Completing the square for H₉⁸⁺ as an octagonal pyramid

Nuclei 1–8 (charge 1) are at height z = 0, 0.65 from the z axis, at azimuths 0°, 45°, …, 315°; nucleus 9 (charge 1) is at (0,0,0.6). They are held fixed. An electron in ℝ³, at distances r₁, …, r₉ from them, has H = −½Δ − 1/r₁ − … − 1/r₉ in atomic units. We bound its ground energy E from below by an inequality that holds point by point.

Bounds are rounded outwards (lower ones down, upper ones up), and the proved floor on W also leaves a small margin. Gaps, and the percentages of them closed, come from the printed numbers.

For any real vector field F, ‖∇ψ + Fψ‖² ≥ 0 shows that E is at least the infimum of W = V + ½div F − ½|F|², V being H's potential. With unit vectors uᵢ pointing away from the nuclei, div uᵢ = 2/rᵢ. So F = u₁ + u₂ + u₃ + u₄ + u₅ + u₆ + u₇ + u₈ + u₉ cancels V exactly, but reaches |F| = 9 far away and proves only E ≥ −40.5.

The point group C₈v makes the sites within {1–8} equivalent. The distances are
site | to 1–8 | to 9
1 | 0.497 (×2), 0.919 (×2), 1.20 (×2), 1.3 | 0.885
9 | 0.885 (×8) | –

Keep those cusps but let F = Σ fᵢuᵢ weaken with tᵢ = rᵢ/(rᵢ + 0.8). Then V + ½div F = Σ [(fᵢ − Zᵢ)/rᵢ + ½uᵢ·∇fᵢ], Zᵢ being the charges. Tuning the coefficients, and then searching among round ones nearby, gives
f₁ = 1 − 1.8t₁ − 2.7t₁² + 0.2t₁(t₂+t₈) + 2.2t₁(t₃+t₇) − 0.2t₁(t₄+t₆) − 0.9t₁t₅ + 0.6t₁t₉,
f₉ = 1 − 1.1t₉ − 2t₉² + 0.2t₉(t₁+t₂+t₃+t₄+t₅+t₆+t₇+t₈),
and the others by symmetry. Far away every t is 1, so Σ fᵢ = 8×0.6 + (−0.5) = 4.3 and W = −9.245. At some nearer points, in floating point, with W from the two rounded columns before it:
point | all tᵢ | all fᵢ | V + ½div F | ½F² | W
centroid | 0.45 0.45 0.45 0.45 0.45 0.45 0.45 0.45 0.40 | 0.46 0.46 0.46 0.46 0.46 0.46 0.46 0.46 0.53 | −10.645 | 0.012 | −10.657
midway 1–2 | 0.24 0.24 0.47 0.57 0.61 0.61 0.57 0.47 0.51 | 0.88 0.88 0.32 0.14 0.41 0.41 0.14 0.32 0.29 | −8.634 | 1.224 | −9.858
midway 1–9 | 0.36 0.41 0.50 0.54 0.56 0.54 0.50 0.41 0.36 | 0.67 0.53 0.33 0.30 0.33 0.30 0.33 0.53 0.63 | −9.747 | 0.966 | −10.713
midway 1–3 | 0.36 0.19 0.36 0.50 0.56 0.58 0.56 0.50 0.49 | 0.62 0.92 0.62 0.20 0.30 0.43 0.30 0.20 0.35 | −9.716 | 0.164 | −9.880
midway 1–4 | 0.43 0.35 0.35 0.43 0.49 0.53 0.53 0.49 0.45 | 0.47 0.66 0.66 0.47 0.36 0.38 0.38 0.36 0.43 | −10.335 | 0.113 | −10.448
At a nucleus W stays finite, but can depend on the direction of approach: −9.53 ± 1.00 at 1 and −10.39 ± 0.43 at 9. The lowest value that a search finds is −10.837, at the distances 0.13, 0.56, 1.0, 1.3, 1.4, 1.3, 1.0, 0.56, 0.99 from the nuclei. Points prove nothing between them, so interval arithmetic covers space, up to symmetry, with about 20000 boxes, and proves W ≥ −10.85 in all of them and beyond. Hence E ≥ −10.85.

W is concave in the coefficients, so tuning them is a convex problem. The proved floors below come from unrounded coefficients, tuned with a penalty on their size and a margin far away to spare boxes; the last column is the optimum without those, on sample points and uncertified. If ten million boxes give no proof, the penalty is raised, and the table counts only the last try. Gaps are measured from the top of −10.3868 ≤ E ≤ −10.3854, which 18 Sturmian shells give in 2.7 s.
terms in fᵢ | coefficients | E ≥ | gap/(−E) | boxes | time | optimum
tᵢ | 2 | −13.8 | 33% | 1000 | 0.3 s | −13.7
up to tᵢ² | 4 | −13.4 | 29% | 2000 | 0.2 s | −13.2
up to tᵢ⁴ | 8 | −11.5 | 11% | 20000 | 0.5 s | −11.4
up to tᵢ², tᵢtⱼ | 10 | −10.74 | 3.4% | 90000 | 1.8 s | −10.70
up to tᵢ³, tᵢtⱼ | 12 | −10.472 | 0.83% | 900000 | 10 s | −10.461
up to tᵢ⁴, tᵢtⱼ, tᵢ²tⱼ, tᵢtⱼ² | 26 | −10.428 | 0.41% | 3000000 | 34 s | −10.414

From the optimum −13.2, two more powers of tᵢ close 64% of the gap, and the products tᵢtⱼ instead close 89%. In the second row, 82% of the optimum's Lagrange multipliers sit within 0.04 of {1–8}, where W swings over −11.22 ± 2.00 with the direction. With the products that swing is ± 0.93. Leaving out one product and its symmetric partners lowers the optimum −10.70 to −11.10 for t₁t₉ (0.885 apart), but widens the fourth row's optimal gap by under a fifth for t₁t₂ (0.497 apart), t₁t₃ (0.919 apart), t₁t₄ (1.20 apart) or t₁t₅ (1.3 apart).